Exactly solvable pieces for the SU(3) Heisenberg model on the simplex-decorated kagome lattice, J = (1, 1/3, 1/3, 1/4)

SU(3) spins, each with three colours, sit on the infinite kagome lattice with every site replaced by a fully connected group of sites, one for each of its bonds. Its 2D cell has twelve sites (A1 to A12), and A6(−1,1) is A6 shifted by (−1,1) cells. Each cell's 24 bonds form four symmetry classes:
class 1, J₁ = 1: A1–A3, A2–A5, A4–A8, A6–A12, A7–A10, A9–A11 (making dimers)
class 2, J₂ = 1/3: A1–A5, A2–A3, A4–A6, A7–A9, A8–A12, A10–A11 (making dimers)
class 3, J₃ = 1/3: A1–A2, A3–A5, A4–A12, A6–A8, A7–A11, A9–A10 (making dimers)
class 4, J₄ = 1/4: A1–A7, A2–A6(−1,1), A3–A4, A5–A9(0,1), A8–A10, A11–A12(−1,0) (making dimers)
H = Σ J Pᵢⱼ counts each bond once, and Pᵢⱼ swaps two sites' colours. Bound the ground-state energy per site, e.

Decimal bounds are rounded outwards (lower ones down, upper ones up). Gaps and percentages come from the printed numbers.

Let pₖ be the mean of ⟨P⟩ over class k. The classes have 1/2, 1/2, 1/2 and 1/2 bonds per site, so e = (1/2)p₁ + (1/6)p₂ + (1/6)p₃ + (1/8)p₄. An operator inequality on a small piece, averaged over its symmetry copies, constrains p₁, p₂, p₃ and p₄ in any state. Minimizing e under such constraints gives a lower bound. A piece's sites are numbered as listed. The sum C of all swaps within a set equals Σ (column − row) over the boxes of its Young diagram, which has at most three rows, and subsets' diagrams combine by the Littlewood–Richardson rule. Diagrams are given by row lengths, in the order of the C terms.

Single bonds allow −1 ≤ p₁, p₂, p₃, p₄ ≤ 1, so e ≥ −23/24, with the optimum p = (−1, −1, −1, −1).

Stars.
(a) On the three-arm star {A1, A2, A3, A5}, P₁₂+P₁₃+P₁₄ = C(1…4) − C(2…4) has minimum −2, at [2,1,1] [2,1] (C = −2, 0), and next −1, at [3,1] [3] (C = 2, 3). Its bonds 1–3 (class 1), 1–4 (class 2) and 1–2 (class 3) give p₁ + p₂ + p₃ ≥ −2, which the last optimum's −3 violates.
(b) On the four-arm star {A1, A2, A3, A5, A7}, P₁₂+P₁₃+P₁₄+P₁₅ = C(1…5) − C(2…5) has minimum −2, at [2,2,1] [2,2] (C = −2, 0) and [3,1,1] [3,1] (C = 0, 2), and next −1, at [4,1] [4] (C = 5, 6). Its bonds 1–3 (class 1), 1–4 (class 2), 1–2 (class 3) and 1–5 (class 4) give p₁ + p₂ + p₃ + p₄ ≥ −2, which the last optimum's −4 violates.
By p₁ ≥ −1, (a) and (b), e = (1/3)p₁ + (1/24)(p₁ + p₂ + p₃) + (1/8)(p₁ + p₂ + p₃ + p₄) ≥ −1/3 − 1/12 − 1/4 = −2/3, now at p = (−1, −1, 0, 0).

Simplices.
(c) On the tetrahedron {A1, A2, A3, A5}, P₁₂+P₁₃+P₁₄+P₂₃+P₂₄+P₃₄ = C(1…4) has minimum −2, at [2,1,1], and next 0, at [2,2]. Its bonds 1–3, 2–4 (class 1), 1–4, 2–3 (class 2) and 1–2, 3–4 (class 3) give 2p₁ + 2p₂ + 2p₃ ≥ −2, which the last optimum's −4 violates.
By p₁ ≥ −1, (b) and (c), e = (1/3)p₁ + (1/8)(p₁ + p₂ + p₃ + p₄) + (1/48)(2p₁ + 2p₂ + 2p₃) ≥ −1/3 − 1/4 − 1/24 = −5/8, now at p = (−1, 0, 0, −1).

Complete multipartite pieces.
(d) On the square {A1, A2, A3, A5} (opposite corners first), P₁₃+P₁₄+P₂₃+P₂₄ = C(1…4) − C(3,4) − C(1,2) has minimum −2, at [2,1,1] [2] [1,1] (C = −2, 1, −1) and [2,2] [2] [2] (C = 0, 1, 1), up to swapping like groups of sites, and next 0, for example at [2,1,1] [1,1] [1,1] (C = −2, −1, −1). Its bonds 1–3, 2–4 (class 1) and 1–4, 2–3 (class 2) give 2p₁ + 2p₂ ≥ −2, which the last optimum's −2 just meets.
They gain nothing, as p = (−1, 0, 0, −1) still satisfies all 3 inequalities kept for these pieces. The others are 2p₂ + 2p₃ ≥ −2, from equal weights on the square {A1, A3, A2, A5} (opposite corners first); and 2p₁ + 2p₃ ≥ −2, from equal weights on the square {A1, A5, A2, A3} (opposite corners first).

Pieces with weighted inner bonds.
(e) On the 5-site piece {A1, A7, A2, A3, A5}, 3(P₁₂+P₁₃+P₁₄+P₁₅) + 2(P₃₄+P₃₅+P₄₅) = 3C(1…5) − 3C(2…5) + 2C(3…5) has minimum −6, at [2,2,1] [2,1,1] [1³] (C = −2, −2, −3), [2,2,1] [2,2] [2,1] (C = −2, 0, 0) and [3,1,1] [3,1] [2,1] (C = 0, 2, 0), and next 0. Its bonds 1–4, 3–5 (class 1), 1–5, 3–4 (class 2), 1–3, 4–5 (class 3) and 1–2 (class 4), counted with their weights, give 5p₁ + 5p₂ + 5p₃ + 3p₄ ≥ −6, which the last optimum's −8 violates.
By p₁ ≥ −1, p₄ ≥ −1 and (e), e = (1/3)p₁ + (1/40)p₄ + (1/30)(5p₁ + 5p₂ + 5p₃ + 3p₄) ≥ −1/3 − 1/40 − 1/5 = −67/120, now at p = (−1, 0, 2/5, −1).

Trial states give upper bounds.
A group of n sites, antisymmetrized in n colours, has P = −1 inside. Between groups of n and m sites with s colours in common, ⟨P⟩ = s/(nm).
Colour {A1, A3} with 1,2, {A2, A5} with 1,3, {A4, A8} with 2,3, {A6, A12} with 1,2, {A7, A10} with 1,3 and {A9, A11} with 2,3, and repeat in every cell. Then p₁ = −1, p₂ = 1/4, p₃ = 1/4 and p₄ = 1/4, so e ≤ −37/96 < −0.3854.
Random colours have e = 23/72, and the trial state gains 203/288 on that.

Each row keeps the pieces above it, except in the last column. Gaps run from the exact fractions above to the −37/96 of the trial state, relative to that gain.
pieces added | inequalities kept for these pieces (the strongest for each left side) | e ≥ | gap | e ≥ from these and single bonds
single bonds | 8 | −0.9584 | 81% | −0.9584
stars | 11 | −0.6667 | 40% | −0.6667
simplices | 1 | −0.6250 | 34% | −0.6250
complete multipartite pieces | 3 | −0.6250 | 34% | −0.6250
pieces with weighted inner bonds | 19 | −0.5584 | 25% | −0.5584
The last column also rests on:
  for simplices, e = (1/3)p₁ + (1/8)p₄ + (1/12)(2p₁ + 2p₂ + 2p₃) ≥ −1/3 − 1/8 − 1/6 = −5/8
  for complete multipartite pieces, e = (1/6)p₁ + (1/8)p₄ + (1/12)(2p₁ + 2p₂) + (1/12)(2p₁ + 2p₃) ≥ −1/6 − 1/8 − 1/6 − 1/6 = −5/8
Of the inequalities kept in all rows together, 27 aren't printed above, as no bound in the table needs them.

So −0.5584 ≤ e ≤ −0.3854. The trial state leaves slack 0 in p₁ ≥ −1, 5/4 in p₄ ≥ −1 and 17/4 in (e). Multiplied by 1/3, 1/40 and 1/30, that is 0%, 18% and 82% of the gap of 83/480. With e ≤ −37/96, single bonds and the lettered inequalities force p₁ ≤ −0.481; p₂ ≥ −0.519; p₄ ≤ 0.917. Separable pairs have p₁ ≥ 0, so there are entangled bonds in class 1.

Varying J₄ alone needs no new inequality. The bound is then a broken line:
J₄ | optimal p | e ≥
0 to 1/5 | (−1, 0, 0, −1/3) | −1/2 − (1/6)J₄
1/5 to 2 | (−1, 0, 2/5, −1) | −13/30 − (1/2)J₄